Temple and Schur bounds for V₄ as an open chain of 4

All 4 sites are V⁴⁺ (s = 1/2). H = Σ J Sᵢ·Sⱼ over 3 bonds (model values, cm⁻¹):
J = 70 on 2–3
J = 50 on 1–2
J = 44 on 3–4
Bound E(S), the lowest energy of total spin S, and find the ground state's spin.

Bounds are rounded outwards (lower ones down, upper ones up), and the squared elements w and the terms of Schur's sum are rounded up. Errors and differences come from the printed numbers.

With S(…) summing spins, H is H₀ = 50 S(1,3)·S₂ plus V = 20 S₂·S₃ + 44 S₃·S₄. If S(1,3) and S(1,2,3) have spins a and b, H₀ has Kambe's levels ε = −25 a(a+1) + 25 b(b+1) − 18.75. Piece by piece,
  20 S₃·S(2,4) ≥ −20×(1/2)×(1 + 1) = −20
  24 S₃·S₄ ≥ −24×(1/2)×(1/2 + 1) = −18
Pairs in several pieces get their full J: 24 + 20 = 44 on 3–4. So V ≥ −20 − 18 = −38.

By Weyl, a sector's nth level is at least its nth ε − 38; ρ is this bound for n = 2. Its first Kambe state has ⟨H⟩ = η ≥ E, where each bond of V adds J × projection factors × the dot product of the groups it joins. V's squared elements w to other states follow from 6j symbols, and only nonzero ones are listed. Temple gives E ≥ η − Σw/(ρ − η) if η < ρ. The Schur complement gives E ≥ L if L < ρ and Σ w/(ε − 38 − L) ≤ η − L.

S = 1, 3 multiplets: (a, b) = (1, 1/2) at ε = −50, (0, 1/2) at 0, (1, 3/2) at 25.
  η = −50 + 20×(1/2)×(−1) + 44×(2/3)×(1/4) = −158/3, between −52.667 and −52.666, and ρ = −38.
  To (0, 1/2) at 0: w = (3×20 + 44)²×1/48 < 225.4
  To (1, 3/2) at 25: w = 44²×1/18 < 107.6
  Temple: E ≥ −52.667 − 333/14.666 ≥ −75.38.
  Schur: L = −63.6 works, as 225.4/25.6 + 107.6/50.6 ≤ 8.805 + 2.127 = 10.932 ≤ 10.933.

S = 0, 2 multiplets: (a, b) = (1, 1/2) at ε = −50, (0, 1/2) at 0.
  η = −50 + 20×(1/2)×(−1) + 44×(2/3)×(−3/4) = −82, and ρ = −38.
  To (0, 1/2) at 0: w = (20 − 44)²×3/16 = 108
  Temple: E ≥ −82 − 108/44 ≥ −84.46.
  Schur: L = −84.34 works, as 108/46.34 ≤ 2.331 ≤ 2.34.

Diagonalization certifies −59.788 ≤ E(1) ≤ −59.787. Errors from that upper end, relative to η − E ≈ −52.666 + 59.787 = 7.121, with Schur and Ritz keeping the lowest Kambe states exactly:
  Weyl: ≥ −88 (396%)
  Temple: ≥ −75.38 (219%)
  1 state: ≥ −63.6 (54%), ≤ −52.666 (100%)
  2 states: ≥ −61.40 (23%), ≤ −56.64 (44%)
Second-order perturbation theory, −52.666 − 225.4/50 − 107.6/75 ≈ −58.61, is too high by 17% of η − E.

For other spins Weyl gives E(2) ≥ −13 from (1, 3/2). So S = 0 is lowest, by between −59.788 + 82 = 22.212 and −59.787 + 84.34 = 24.553 cm⁻¹.